Barta's bound for the XY model on a 19-site fragment of the honeycomb lattice

For 19 spins 1/2, H = Σ (SᵢˣSⱼˣ + SᵢʸSⱼʸ) over 21 bonds: 1–2, 2–4, 3–4, 3–6, 4–7, 5–8, 6–9, 7–8, 7–10, 8–11, 9–10, 9–12, 10–13, 11–14, 12–15, 13–14, 13–16, 14–17, 15–16, 16–18, 18–19. Bound the lowest energy E with total Sᶻ = 1/2, and the step from E to the lowest energy with Sᶻ = 3/2.

Bounds are rounded outwards (lower ones down, upper ones up) unless marked “about”, and the stars' minima are rounded down. Errors and the step's range come from the printed bounds.

Rotating the sublattice {1,4,6,8,10,12,14,16,19} by π about z (Marshall) makes every exchange element −1/2, so E ≥ min Hψ/ψ for any ψ > 0 on the 92,378 configurations with 9 spins down. If a counts antiparallel bonds, ψ = 1 has Hψ/ψ = −0.5a. As a is at most 21 and averages 21×2×9×10/(19×18) = 210/19, −10.5 ≤ E ≤ −5.526.

Take ψ = tᵃ with t = 1.19. Exchanging an antiparallel bond's spins adds −½t^(the change in a) to the diagonal energy. The worst configuration at each a:
a | configurations | down spins of the worst | Hψ/ψ
21 | 1 | {1,4,6,8,10,12,14,16,19} | −½(2t⁻¹ + 4t⁻² + 8t⁻³ + 7t⁻⁴) ≥ −6.372
20 | 4 | {1,4,6,8,10,12,14,16,18} | −½(t + 2t⁻¹ + 5t⁻² + 6t⁻³ + 6t⁻⁴) ≥ −6.478
19 | 23 | {2,3,7,8,9,13,14,15,18} | −½(2 + 4t⁻¹ + 6t⁻² + 6t⁻³ + t⁻⁴) ≥ −6.829
18 | 116 | {1,3,7,8,9,13,14,15,18} | −½(t + 3 + 4t⁻¹ + 5t⁻² + 4t⁻³ + t⁻⁴) ≥ −6.978
17 | 448 | {1,3,7,8,9,13,14,15,19} | −½(2t + 4 + 4t⁻¹ + 4t⁻² + 2t⁻³ + t⁻⁴) ≥ −7.126
16 | 1406 | {1,4,5,6,7,12,13,14,18} | −½(t + 7 + 7t⁻¹ + t⁻²) ≥ −7.390
15 | 3537 | {2,4,5,9,10,11,14,15,18} | −½(4t + 6 + 4t⁻¹ + t⁻²) ≥ −7.414
14 | 7087 | {2,4,5,9,10,11,16,17,18} | −½(6t + 6 + 2t⁻¹) ≥ −7.411
13 | 11,376 | {2,3,4,5,9,12,13,14,18} | −½(t⁴ + 2t² + 2t + 5 + 3t⁻¹) ≥ −7.370
12 | 14,920 | {1,6,7,8,9,15,16,17,18} | −½(t⁴ + 3t² + 3t + 4 + t⁻¹) ≥ −7.332
11 | 16,053 | {1,6…10,16,17,18} | −½(t⁴ + t³ + 3t² + 4t + 2) ≥ −7.350
10 | 14,599 | {1,6…11,16,18} | −½(t⁴ + 2t³ + 3t² + 3t + 1) ≥ −7.097
9 | 11,006 | {2…6,13,14,15,16} | −½(2t⁴ + 2t³ + 2t² + 2t + 1) ≥ −6.797
8 | 6890 | {2,3,4,6,11,13,14,15,16} | −½(2t⁴ + 3t³ + 2t² + t) ≥ −6.545
7 | 3339 | {3,4,5,7,8,10,13,15,16} | −½(2t⁴ + 3t³ + 2t²) ≥ −5.950
6 | 1176 | {1,2,4,7,10,13,14,17,19} | −½(3t⁴ + 2t³ + t) ≥ −5.289
5 | 323 | {1,2,4,7,10,13,16,18,19} | −½(3t⁴ + 2t³) ≥ −4.694
4 | 68 | {3…8,11,14,17} | −½(2t⁴ + 2t³) ≥ −3.691
3 | 6 | {1,2,4,5,7,8,11,14,17} | −½(2t⁴ + t³) ≥ −2.848
So E ≥ −7.414. Raising t worsens the row a = 14, and lowering it a = 15. Numerically, those values of a hold 21% and 18% of the true state's weight.

For comparison, a star of d bonds with Sᶻ = m has its lowest level at −Δ/4 − ½√((d+1)²/4 + (Δ² − 1)m²) if |m| ≤ (d − 1)/2, where Δ = 0 is the zz coupling. Its polarized states, at Δd/4, lie higher. H is the sum of the stars of 1, 2 and 3 bonds around {1,4,6,8,10,12,14,16,19}, with the minima −2/4, −½√(1.5² − 1×0.5²) and −4/4, so E ≥ −2×0.5 − 2×0.708 − 5×1 = −7.416.

The eigenvector certifies −6.41131 ≤ E ≤ −6.41130. Barta's and Rayleigh's bounds, each optimized, with parameters counted after symmetry and errors relative to that upper end:
  tᵃ (1 parameter, 0.2 s): −7.414 (16%) and −6.150 (4.1%)
  a factor per bond and site (21 parameters, 0.8 s): −7.099 (11%) and −6.270 (2.2%)
  + pairs at distance 2 (38 parameters, 2 s): −6.781 (5.8%) and −6.371 (0.63%)
  + all pairs (90 parameters, 10 s): −6.567 (2.4%) and −6.4050 (0.098%)
Rayleigh's best t is about 1.270, and at its unrounded value Barta's bound is about −8.3.

With 8 spins down, such functions give [−6.434, −6.2552]. So by them alone the step lies between −6.434 + 6.405 = −0.029 and −6.2552 + 6.567 = 0.3118, which doesn't even show its sign. That sector's eigenvector certifies [−6.26291, −6.26290], and the two eigenvectors narrow the difference to [0.14839, 0.14841].